Is there a gap in a qubit chain with the moves 010 ↔ 100 and 011 ↔ 101?

Each site of an infinite chain has the states |0⟩, |1⟩, and H = Σhᵢ, where hᵢ acts on 3 consecutive sites as P₁ + P₂ + P₃, with orthogonal projectors on
P₁: |010⟩ − 3|100⟩
P₂: 2|011⟩ − |101⟩
P₃: |111⟩
Bound Δ, the infimum of the positive spectrum over all finite defects and domain walls between zero-energy states.

All bounds are rounded outwards (lower ones down, upper ones up). The percentage width comes from the printed bounds, as does the percentage after “at least”, which is rounded down.

The moves conserve the count N(1). Up to period 3, the repeating pattern on which no term acts is 0.

Upper bounds. H maps a finite defect in such patterns only to other shapes and positions of it, and any positive level among these is at least Δ (z is the Bloch phase per step, tried at ±1). A search of hundreds of defects for low levels gave this example:
- …000 1 000… only hops, in steps of 1. On it 10H = 10 − 3z − 3z⁻¹. At z = 1 this is 2/5.

On 4 sites, h₁+h₂ splits the strings on which it acts into connected classes:
0010 0100 1000: [[1,−3,0], [−3,10,−3], [0,−3,9]]/10, eigenvalues 0, 7/10, 13/10
0011 0101 1001 (and 1 more with this spectrum): [[8,−4,0], [−4,3,−3], [0,−3,9]]/10, characteristic polynomial x(50x² − 100x + 49), eigenvalues 0, (10 − √2)/10, (10 + √2)/10
0111 1011 1101: [[9,−2,0], [−2,5,−2], [0,−2,1]]/5, characteristic polynomial (x − 1)(25x² − 50x + 1), eigenvalues (5 − 2√6)/5, 1, (5 + 2√6)/5
1110: 1
1111: 2

On 5 sites, h₁+h₂+h₃ has these lowest classes:
00010 00100 01000 10000: [[1,−3,0,0], [−3,10,−3,0], [0,−3,10,−3], [0,0,−3,9]]/10, characteristic polynomial x(x − 1)(50x² − 100x + 41), eigenvalues 0, (10 − 3√2)/10, 1, (10 + 3√2)/10
00011 00101 01001 10001: [[8,−4,0,0], [−4,3,−3,0], [0,−3,10,−3], [0,0,−3,9]]/10, characteristic polynomial x(x − 1)(100x² − 200x + 89), eigenvalues 0, (10 − √11)/10, 1, (10 + √11)/10
00110 01010 01100 10010 10100 11000: [[8,−4,0,0,0,0], [−4,4,−3,−3,0,0], [0,−3,17,0,−4,0], [0,−3,0,10,−3,0], [0,0,−4,−3,12,−3], [0,0,0,0,−3,9]]/10, eigenvalues 0.0197, 0.605, 0.902, 1.14, …
00111 01011 01101 10011 10101 11001: [[18,−4,0,0,0,0], [−4,11,−4,−3,0,0], [0,−4,10,0,−4,0], [0,−3,0,17,−4,0], [0,0,−4,−4,5,−3], [0,0,0,0,−3,9]]/10, eigenvalues 0.0498, 0.678, 1.03, 1.29, …
01110 10110 11010 11100: [[18,−4,0,0], [−4,10,−4,0], [0,−4,3,−3], [0,0,−3,19]]/10, characteristic polynomial (x − 1)(x − 2)(25x² − 50x + 3), eigenvalues (5 − √22)/5, 1, (5 + √22)/5, 2
01111 10111 11011 11101: [[14,−2,0,0], [−2,10,−2,0], [0,−2,5,−2], [0,0,−2,6]]/5, characteristic polynomial (x − 2)(25x³ − 125x² + 172x − 64), eigenvalues 0.608, 1.41, 2, 2.98

Lower bounds. Let εₘ be the least nonzero level of m consecutive terms with open ends. Terms more than 2 apart commute, so their products are ≥ 0, and ‖h‖ ≤ 1. Squaring the block and adding its translates, as Knabe did, then gives Δ ≥ (mεₘ − 2²)/(m − 2), which no length below makes positive. More flexibly, a semidefinite program makes Σᵢⱼhᵢhⱼ/(m − |i − j|) − γΣhᵢ/m + Y⊗1 − 1⊗Y ≥ 0 on the block, where Y acts on the excited states of m − 1 terms, within each class of strings that they connect. Over all translates Y cancels and only distant products are missing, so H² ≥ γH and Δ ≥ γ.
m | largest matrix | εₘ ≥ | in the class of | unknowns in Y | γ | seconds
3 | 6 | 0.0196 | 00110 | 17 | fails (≈ −0.91) | 0.03
4 | 10 | 0.0202 | 000110 | 76 | 0.182 | 0.09
5 | 20 | 0.0202 | 0000110 | 272 | 0.321 | 0.2
6 | 35 | 0.0202 | 00000110 | 974 | 0.399999 | 0.5
7 | 70 | 0.0202 | 000000110 | – | not run | 0.04
8 | 126 | 0.0202 | 0000000110 | – | not run | 0.09
9 | 252 | 0.0202 | 00000000110 | – | not run | 0.3

What mattered at m = 6. Each version of that inequality is limited by a worst block state (uncertified), whose products at distance 0, 1, … add up to about the best γ, in units of its energy. With Y = 0 it has ≈0, ≈0, 2, 49, 2, 47% of its energy on successive terms, whereas Y forces equal shares.
version | % of its energy in the leading parts of h | products by distance | γ
Y = 0 | P₁: 52, P₂: 48 | 1.000, −0.023, −1.444, 0.004, 0.0001, ≈0 | none
no products beyond distance 2 | P₂: 53, P₁: 31, P₃: 16 | 1.000, −0.075, −0.772 | 0.152
full | P₁: 100 | 1.000, −0.600, ≈0, ≈0, ≈0, ≈0 | 0.399999

So 0.399999 ≤ Δ ≤ 2/5, a width of under 0.001% of the upper bound. The level ε₉ ≤ 0.0203, with ≈0, ≈0, ≈0, ≈0, <1, 2, 49, 2, 47% of its energy on successive terms, lies at least 94% below Δ: the ends put it inside the bulk gap.